A ground-state bootstrap for a spin-½ chain with XYY, YYX, XZ, ZX and ZZ terms

Each site n ∈ ℤ has a spin ½, with Pauli matrices Xₙ, Yₙ, Zₙ, and

H = Σₙ [−XₙYₙ₊₁Yₙ₊₂ − YₙYₙ₊₁Xₙ₊₂ − 0.75 (XₙZₙ₊₁ + ZₙXₙ₊₁) − 1.5 ZₙZₙ₊₁].

Without a trial state, bound ⟨Xₙ⟩ and the energy per site, e, in every translation-invariant ground state.

Bounds are rounded outwards (lower ones down, upper ones up). Widths and percentages come from the printed bounds.

A ground state is stationary and no local operator A can lower its energy, so ⟨[H, A]⟩ = 0 and ⟨A†[H, A]⟩ ≥ 0. Here

[H, Xₙ] = 2i(−0.75Xₙ₋₁Yₙ − 1.5Zₙ₋₁Yₙ − 0.75YₙXₙ₊₁ − 1.5YₙZₙ₊₁ + Xₙ₋₂Yₙ₋₁Zₙ + Xₙ₋₁ZₙYₙ₊₁ + Yₙ₋₁ZₙXₙ₊₁ + ZₙYₙ₊₁Xₙ₊₂),
[H, Yₙ] = 2i(0.75Xₙ₋₁Xₙ + 1.5Zₙ₋₁Xₙ − 0.75Zₙ₋₁Zₙ + 0.75XₙXₙ₊₁ + 1.5XₙZₙ₊₁ − 0.75ZₙZₙ₊₁ − Yₙ₋₂Yₙ₋₁Zₙ − ZₙYₙ₊₁Yₙ₊₂),
[H, Zₙ] = 2i(0.75Zₙ₋₁Yₙ + 0.75YₙZₙ₊₁ − Xₙ₋₂Yₙ₋₁Xₙ + Yₙ₋₂Yₙ₋₁Yₙ − Xₙ₋₁XₙYₙ₊₁ − Yₙ₋₁XₙXₙ₊₁ − XₙYₙ₊₁Xₙ₊₂ + YₙYₙ₊₁Yₙ₊₂).

A semidefinite program over locally translation-invariant density matrices on four spins gives only ⟨Xₙ⟩ ≥ −1. Each line adds one equation, or the real part of one inequality, rescaled and with its strings translated to the origin. It was picked for its gain and brevity, from up to 12 violated ones tried at that step. Its value at the previous optimum and the program's new bound follow.
- A = Y₁Z₂: ⟨6X₁ − 3Z₁ − 4X₁X₂ − 4X₁X₃ + 4Y₁Y₃ + 3X₁X₂Z₃ + 3Y₁Y₂Z₃ + 6Z₁X₂Z₃ − 3Z₁Z₂Z₃ − 4Y₁X₂Y₃X₄ + 4Y₁Y₂Y₃Y₄ − 4Y₁Y₂Z₃Z₄⟩ = 0 (was −14.00), and now ⟨Xₙ⟩ ≥ −0.609.
- A = Y₁X₂: ⟨3X₁ + 4Z₁X₂ + 4X₁Z₃ + 3X₁X₂X₃ − 3Y₁Y₂X₃ − 6Y₁Y₂Z₃ + 6Z₁X₂X₃ − 3Z₁Z₂X₃ − 4Y₁Y₂Z₃X₄ + 4Y₁Z₂Y₃X₄⟩ = 0 (was −4.04), and now ⟨Xₙ⟩ ≥ −0.581.
- A = Y₁: ⟨3X₁X₂ + 3X₁Z₂ + 3Z₁X₂ − 3Z₁Z₂ − 2Y₁Y₂Z₃ − 2Z₁Y₂Y₃⟩ = 0 (was 1.29), and now ⟨Xₙ⟩ ≥ −0.574.
- A = X₂ + iZ₁Y₂: ⟨3X₁Z₂ + 6Z₁X₂ + 12Z₁Z₂ − 3Z₁X₃ − 6Z₁Z₃ + 8X₁X₂X₃ + 12X₁Y₂Y₃ − 4Y₁X₂Y₃ + 8Y₁Y₂X₃⟩ ≥ 6 (was −8.86), and now ⟨Xₙ⟩ ≥ −0.546.

Starting afresh from ⟨Xₙ⟩ ≤ 1:
- A = Z₂ + iY₁X₂: ⟨4X₁ − 3Z₁X₂ − 3Z₁Z₂ − 4X₁Y₂Y₃ − 6Y₁Y₂X₃ + 2Y₁Y₃X₄⟩ ≤ 0 (was 4.00), and now ⟨Xₙ⟩ ≤ 0.873.
- A = Y₁: ⟨3X₁X₂ + 3X₁Z₂ + 3Z₁X₂ − 3Z₁Z₂ − 2Y₁Y₂Z₃ − 2Z₁Y₂Y₃⟩ = 0 (was 4.84), and now ⟨Xₙ⟩ ≤ 0.754.
- A = Y₁ + Y₂ + 2iZ₁Z₂: ⟨6X₁X₂ − 21X₁Z₂ + 12Y₁Y₂ − 21Z₁X₂ − 12Z₁Z₂ + 12Z₁Z₃ − 20X₁Y₂Y₃ − 20Y₁Y₂X₃ + 8Y₁Y₂Z₄ + 8Z₁Y₃Y₄⟩ ≤ −12 (was 1.68), and now ⟨Xₙ⟩ ≤ 0.665.
- A = Y₂ − iZ₁X₂: ⟨3X₁Z₂ + 6Z₁X₂ + 12Z₁Z₂ − 3Z₁X₃ − 6Z₁Z₃ + 4X₁Y₂Y₃ − 4Y₁X₂Y₃ + 8Y₁Y₂X₃⟩ ≥ 6 (was 5.03), and now ⟨Xₙ⟩ ≤ 0.657.

Starting afresh from e ≤ 2.479:
- A = 3X₁ + iY₁Z₂: ⟨18X₁Z₂ + 15Z₁X₂ + 60Z₁Z₂ − 9X₁Z₃ − 18Z₁Z₃ + 24X₁X₂X₃ + 40X₁Y₂Y₃ − 12Y₁X₂Y₃ + 44Y₁Y₂X₃⟩ ≥ 18 (was −120.33), and now e ≤ 0.315.
- A = X₁Y₂ + 2Y₁X₂: ⟨21X₁Z₂ + 39Z₁X₂ + 60Z₁Z₂ + 12X₁Z₃ + 12Z₁X₃ + 48Z₁Z₃ − 32X₁X₂X₃ + 28X₁Y₂Y₃ + 52Y₁Y₂X₃⟩ ≥ 0 (was −52.86), and now e ≤ 0.085.
- A = Y₁ + 2Y₂ + iZ₁Z₂: ⟨12X₁X₂ − 24X₁Z₂ + 9Y₁Y₂ − 24Z₁X₂ − 30Z₁Z₂ + 9Z₁Z₃ − 14X₁Y₂Y₃ − 14Y₁Y₂X₃ + 4Y₁Y₂Z₄ + 8Z₁Y₃Y₄⟩ ≤ −9 (was 21.15), and now e ≤ −0.057.

The state may be averaged over complex conjugation and over the Pauli strings that commute with H, which settles many equations. With the remaining ones that fit the window (for single strings A within it), and the inequalities of all A on k adjacent spins, the bounds are as follows. Widths are those of e, relative to the estimate |e| ≈ 2.32498 from the trial state below.

spins | k | equations | ⟨Xₙ⟩ | e | width / |e| | time
3 | 1 | 1 | −0.918 to 0.830 | −3.712 to 0.001 | 160% | 0.07 s
4 | 2 | 5 | −0.498 to 0.551 | −2.501 to −0.595 | 82% | 0.2 s
5 | 3 | 22 | −0.395 to 0.416 | −2.4956 to −1.390 | 48% | 2 s
6 | 3 | 94 | −0.358 to 0.398 | −2.495 to −1.426 | 46% | 26 s

A matrix-product state of bond dimension 32 has ⟨Xₙ⟩ = 0.3611 and proves e ≤ −2.32498. On five spins:

conditions | ⟨Xₙ⟩
equations only | −0.503 to 0.859
equations, k = 1 | −0.495 to 0.753
equations, k = 2 | −0.458 to 0.490
equations, k = 3 | −0.395 to 0.416
e ≤ −2.32498 only | −0.364 to 0.472
equations, k = 3, e ≤ −2.32498 | −0.219 to 0.390

On five spins positivity alone gives e ≥ −2.4974, and commutators raise that to −2.4956, closing about 1% of its gap to −2.32498. Without a trial state, the best bounds are −0.358 ≤ ⟨Xₙ⟩ ≤ 0.398 and −2.495 ≤ e ≤ −1.426. They come from the first table's row for six spins. The programs' certificates are not printed.